A particle in a convex triangle

The vertices are A(0, 0), B(4, 3) and C(1, 4). Bound the lowest eigenvalue λ of the continuum −∇² with hard walls.

Bounds are rounded outwards (lower ones down, upper ones up), and mean energies are rounded up. Gaps come from the printed bounds.

Each side has a linear function d that vanishes on it, and a point's distance from it is d/|∇d|.

side | function | length | value at (3/2, 5/2) | length/distance
AB | d₁ = 4y − 3x | 5 | 11/2 | 50/11
BC | d₂ = 13 − x − 3y | √10 | 4 | 5/2
CA | d₃ = 4x − y | √17 | 7/2 | 34/7

The area is S = 6.5, the perimeter P = 12.2854, and the last column adds up to Q = 11.9026. As d₁ + d₂ + d₃ = 13, the inradius is R ≤ 13/(5 + √10 + √17) ≤ 1.059. With j = 2.4048255… the first zero of J₀, the classical inequalities for convex regions give:

name | inequality | bound
Hersch | λ ≥ (π/2R)² | 2.200
Makai | λ ≥ (πP/4S)² | 2.203
Faber–Krahn | λ ≥ πj²/S | 2.795
Pólya–Szegő | λ ≤ j²Q/2S | 5.295
Pólya | λ ≤ (πP/2S)² | 8.815

Next, |∇ψ|² = (1/10)(∂xψ − 3∂yψ)² + (1/10)(3∂xψ + ∂yψ)². The longest chords in these directions are (13/15)×(1, −3) (between C and (28/15, 7/5)) and (13/11)×(3, 1) (between B and (5/11, 20/11)). On a chord t×v, the squared derivative along v costs at least π²/t², so λ ≥ π²(45/338 + 121/1690) ≥ 2.020.

Barta's bound is the infimum of −∇²φ/φ for a positive φ. With φ = d₁ d₂ d₃ that ratio is

18/(d₁d₂) + 32/(d₁d₃) + 2/(d₂d₃).

Exact Bernstein coefficients on 18 triangles show it to be at least 2.49. At (1.7, 2.8), where d = (6.1, 2.9, 4), it is 2.501. This bound is below Faber–Krahn's.

Crouzeix–Raviart elements prove λ₂ ≥ 7.48, so Temple's bound is mean − variance/(7.48 − mean). The trial states are d₁d₂d₃ times a polynomial. The mean energy and variance below belong to the polynomial that is best for Temple, and Rayleigh's upper bound has its own.

degree | terms | mean | variance | Temple | Rayleigh | gap/Rayleigh | time
0 | 1 | 4.308 | 11.266 | 0.756 | 4.308 | 82% | 4 ms
1 | 3 | 4.021 | 5.69 | 2.376 | 4.020 | 41% | 4 ms
2 | 6 | 3.88648 | 0.7564 | 3.675 | 3.819 | 3.8% | 6 ms
4 | 15 | 3.8038 | 0.0743 | 3.7835 | 3.7879 | 0.12% | 9 ms
6 | 28 | 3.78752 | 0.00152 | 3.78710 | 3.78723 | 0.0034% | 20 ms
8 | 45 | 3.787226 | 9.0×10⁻⁵ | 3.787201 | 3.787226 | 0.00066% | 30 ms

Lehmann–Goerisch with 361 quintic finite-element functions gives 3.78722488 ≤ λ ≤ 3.78722502.